The monomer–dimer gas on the triangle-centred kagome lattice

The infinite triangle-centred kagome lattice has sites A to E in each cell (r₁,r₂). The bonds are A–B, A–C(−1,0), A–E(0,−1), B–C, B–C(−1,0), B–D, B–E, B–E(0,−1), C–D, C–E, C–E(1,−1), D–E and their translates, where a bare letter means cell 0. Dimers cover bonds, no two sharing a site, with activity z = 1. Bound the pressure p = lim (ln Z)/N per site.

Bounds are rounded outwards (lower ones down, upper ones up). Gaps and percentages come from the printed numbers.

By Heilmann–Lieb the matching polynomial's roots are real, with squares x ≤ 4(6 − 1) = 20. So p is the mean of g(x) = ½ ln(1 + x), whose derivatives alternate in sign. By Godsil, ⟨xᵏ⟩ counts closed walks of length 2k on the tree of self-avoiding paths.

From A or D, the paths of 1, 2, … steps number 3, 15, 60, 216, 756, and the closed walks of 2, 4, … steps 3, 3² + 3×5 = 24, 3³ + 2×3×15 + 3×5² + 60 = 252, then 2970 and 37242.
From B, C or E, the paths of 1, 2, … steps number 6, 24, 84, 288, 1008, and the closed walks of 2, 4, … steps 6, 6² + 2×2 + 4×5 = 60, 6³ + 2×6×24 + 2×2² + 4×5² + 84 = 696, then 8664 and 112440.
With eight rings of 3 bonds per cell, the mean first departs from that on the tree of all non-reversing paths at k = 3: 528 − 6×8/5 = 2592/5.

For k = 0, 1, …, the moments mₖ = ⟨xᵏ⟩ begin 1, 24/5, 228/5, 2592/5, 31932/5, 411804/5, 5471484/5, 74248884/5. The means of (20 − x)xᵏ begin 76/5, 252/5, 1968/5, 19908/5, 226836/5, 2764596/5.

A Gauss, Radau or Lobatto rule replaces the spectrum by a few weighted nodes with the same moments up to order K, fixing none, one or both ends of x's range as nodes. The others are the roots of a polynomial that is orthogonal under the weight which vanishes at those ends. The rule integrates a Hermite interpolant of g, whose remainder has one sign, so rules with a node at 0 give lower bounds and the others upper bounds.
K = 1: Lobatto gives (19/25) g(0) + (6/25) g(20), so p ≥ 0.365.
   Gauss gives g(24/5), so p ≤ 0.879.
K = 2: Radau gives (47/95) g(0) + (48/95) g(19/2), so p ≥ 0.594.
   Radau gives 0.9110 g(63/19) + (141/1585) g(20) ≈ 0.6661 + 0.1354, so p ≤ 0.802.
K = 3: Lobatto gives 0.4373 g(0) + 0.5294 g(164/21) + (213/6400) g(20) ≈ 0 + 0.5759 + 0.0507, so p ≥ 0.626.
   Gauss, from the roots of 47x² − 624x + 852, gives 0.68047 g(1.5452) + 0.319529 g(11.7314) ≈ 0.3179 + 0.4065, so p ≤ 0.725.
K = 4: Radau, from the roots of 71x² − 1218x + 3903, gives 0.3316 g(0) + 0.4424 g(4.265) + 0.2260 g(12.89) ≈ 0 + 0.367 + 0.297, so p ≥ 0.664.
   Radau, from the roots of 1793x² − 21189x + 23829, gives 0.6316 g(1.259) + 0.35612 g(10.56) + 0.012238 g(20) ≈ 0.257 + 0.436 + 0.019, so p ≤ 0.712.
K = 5: Lobatto, from the roots of 7943x² − 124887x + 347811, gives 0.30459 g(0) + 0.43045 g(3.617) + 0.26047 g(12.11) + 0.0044923 g(20) ≈ 0 + 0.329 + 0.335 + 0.007, so p ≥ 0.671.
   Gauss, from the roots of 719x³ − 15163x² + 77079x − 51276, gives 0.5186 g(0.7807) + 0.3126 g(6.725) + 0.1688 g(13.58) ≈ 0.150 + 0.320 + 0.226, so p ≤ 0.696.
K = 6: Radau, from the roots of 38457x³ − 960724x² + 6690867x − 10972083, gives 0.2487 g(0) + 0.3799 g(2.370) + 0.24058 g(8.5808) + 0.13081 g(14.031) ≈ 0 + 0.2308 + 0.2718 + 0.1773, so p ≥ 0.679.
   Radau, from the roots of 2648484x³ − 52073363x² + 239248479x − 138634971, gives 0.4884 g(0.6753) + 0.3118 g(5.942) + 0.19814 g(13.044) + 0.001636 g(20) ≈ 0.1260 + 0.3021 + 0.2618 + 0.0025, so p ≤ 0.693.

Gaps are relative to the last row's midpoint, p ≈ 0.685, and some odd K are skipped.
K | p ≥ | p ≤ | gap/p
6 | 0.679 | 0.693 | 2.0%
7 | 0.6814 | 0.6881 | 0.98%
8 | 0.6836 | 0.6873 | 0.54%
10 | 0.6847 | 0.6859 | 0.18%
12 | 0.68506 | 0.68541 | 0.051%
These rules and 12 exact moments took 0.9 s. The Mayer series begins 12/5 − 57/5 + 432/5 − 7983/10 ≈ −720.9, with growing terms. At K = 8, knowing only x ≤ 40 gives p ≤ 0.6878, and having no ceiling p ≤ 0.6881, which multiply the gap by 1.1 and 1.2.

The covered share of the sites is ρ = ⟨zx/(1 + zx)⟩. Its derivatives in x alternate too, and the rules without the top node are Padé approximants. These are the first few.
ρ ≤ 24z/(5 + 24z) ≤ 0.8276
ρ ≥ 48z/(10 + 95z) ≥ 0.4571
ρ ≤ (1128z + 4260z²)/(235 + 3120z + 4260z²) ≤ 0.7076
ρ ≥ (1704z + 13044z²)/(355 + 6090z + 19515z²) ≥ 0.5681
ρ ≤ (17256z + 199980z² + 256380z³)/(3595 + 75815z + 385395z² + 256380z³) ≤ 0.6568
K = 12 gives 0.6238 ≤ ρ ≤ 0.6260. The Bethe approximation, which ignores rings, gives p ≈ 0.6896, and that lies 0.61% of p above the upper bound.